Smearing bounds for a quantum plasma of three species

Point charges Z fill space on a rigid background of charge density −3/(4πr_s³), with Coulomb forces, in Hartree units. We bound the ground-state energy per particle, ε, at r_s = 0.05, 0.2, 1.5 and 6.

Species | Fixed share | Z | Mass | Statistics
A | 0.3 | 3 | 1 | Fermi, two flavours
B | 0.3 | 4 | 4 | Fermi, one flavour
C | 0.4 | 5 | 5 | Fermi, one flavour

Bounds are rounded outwards (lower ones down, upper ones up), and each species' trial energy is rounded up. Gaps come from the printed numbers.

Following Lieb and Narnhofer, smear each charge over a radius R, with a share Q(y) of it within yR. By Newton's theorem that lowers the repulsion, and with the self-energies Z²α/R added the electrostatic energy is positive. Here α = (1 + ∫₀¹Q²/y² dy)/2. The background costs ZβR²/(2r_s³) more, with β = ∫₀¹y² dQ. The best R = r_s∛(Zα/β) bounds the potential energy by −cZ^(5/3)/r_s, where c = (3/2)∛(α²β).

(a) The density ∝ y³(1 + y²)(1 − y³) has Q = (132/71)y⁶ + (99/71)y⁸ − (88/71)y⁹ − (72/71)y¹¹, so Q²/y² = (17424/5041)y¹⁰ + (26136/5041)y¹² − (23232/5041)y¹³ + (9801/5041)y¹⁴ − (36432/5041)y¹⁵ + (7744/5041)y¹⁶ − (14256/5041)y¹⁷ + (12672/5041)y¹⁸ + (5184/5041)y²⁰. Then 2α = 1 + 1584/5041 + 26136/65533 − 11616/35287 + 3267/25205 − 2277/5041 + 7744/85697 − 792/5041 + 12672/95779 + 1728/35287 = 871468191/740850565, and β = 99/71 + 396/355 − 72/71 − 792/923 = 2943/4615. So ∛(α/β) = 0.9734 and c ≤ 0.9064.

(b) The density ∝ (1 + 5y)(1 − y⁴)/y has Q = (7/18)y² + (35/27)y³ − (7/54)y⁶ − (5/9)y⁷, so Q²/y² = (49/324)y² + (245/243)y³ + (1225/729)y⁴ − (49/486)y⁶ − (560/729)y⁷ − (350/243)y⁸ + (49/2916)y¹⁰ + (35/243)y¹¹ + (25/81)y¹². Then 2α = 1 + 49/972 + 245/972 + 245/729 − 7/486 − 70/729 − 350/2187 + 49/32076 + 35/2916 + 25/1053 = 879025/625482, and β = 7/36 + 7/9 − 7/72 − 35/81 = 287/648. So ∛(α/β) = 1.166 and c ≤ 0.9038.

(c) The density ∝ y²(1 + 2y)(1 − y)² has Q = (28/3)y⁵ − 20y⁷ + (35/3)y⁸, so Q²/y² = (784/9)y⁸ − (1120/3)y¹⁰ + (1960/9)y¹¹ + 400y¹² − (1400/3)y¹³ + (1225/9)y¹⁴. Then 2α = 1 + 784/81 − 1120/33 + 490/27 + 400/13 − 100/3 + 245/27 = 16190/11583, and β = 20/3 − 140/9 + 28/3 = 4/9. So ∛(α/β) = 1.163 and c ≤ 0.9015.

The uniform ball has α = β = 3/5 and c = 9/10, the best of these. Here ⟨Z^(5/3)⟩ = 0.3 × 6.2403 + 0.3 × 10.079 + 0.4 × 14.620 = 10.744, which one radius for all would raise to ∛(⟨Z²⟩²⟨Z⟩) = ∛(17.5² × 4.1) = 10.788. Ideal Fermi seas bound the kinetic energy by (0.3 × 0.19330 + 0.3 × 0.076712 + 0.4 × 0.074344)/r_s² = 0.11074/r_s². From above, fermions take the best of a Fermi sea, a polarized one and a polarized determinant of Gaussians on a bcc lattice. The species are either mixed but independent, or apart in neutral domains, and the table has each one's energy per particle.

r_s | 0.05 | 0.2 | 1.5 | 6
ε ≥, uniform balls of one radius | −149.9 | −45.78 | −6.424 | −1.616
ε ≥, (a) | −150.5 | −45.93 | −6.444 | −1.620
ε ≥, (b) | −150.0 | −45.79 | −6.425 | −1.616
ε ≥, (c) | −149.5 | −45.67 | −6.408 | −1.612
ε ≥, uniform balls with R ∝ ∛Z | −149.1 | −45.58 | −6.398 | −1.609
A mixed | 42.9 (sea) | −3.79 (sea) | −1.586 (crystal) | −0.479 (crystal)
B mixed | −47.2 (crystal) | −20.91 (crystal) | −3.555 (crystal) | −0.944 (crystal)
C mixed | −112.8 (crystal) | −39.80 (crystal) | −6.303 (crystal) | −1.647 (crystal)
ε ≤, mixed | −46.4 | −23.33 | −4.063 | −1.085
A apart | 155.4 (sea) | −1.01 (sea) | −2.314 (crystal) | −0.754 (crystal)
B apart | −46.7 (sea) | −28.41 (crystal) | −5.201 (crystal) | −1.402 (crystal)
C apart | −128.9 (crystal) | −48.72 (crystal) | −7.914 (crystal) | −2.080 (crystal)
ε ≤, apart | −18.9 | −28.31 | −5.420 | −1.478
best gap/(0.9⟨Z^(5/3)⟩/r_s) | 53% | 36% | 15% | 8.1%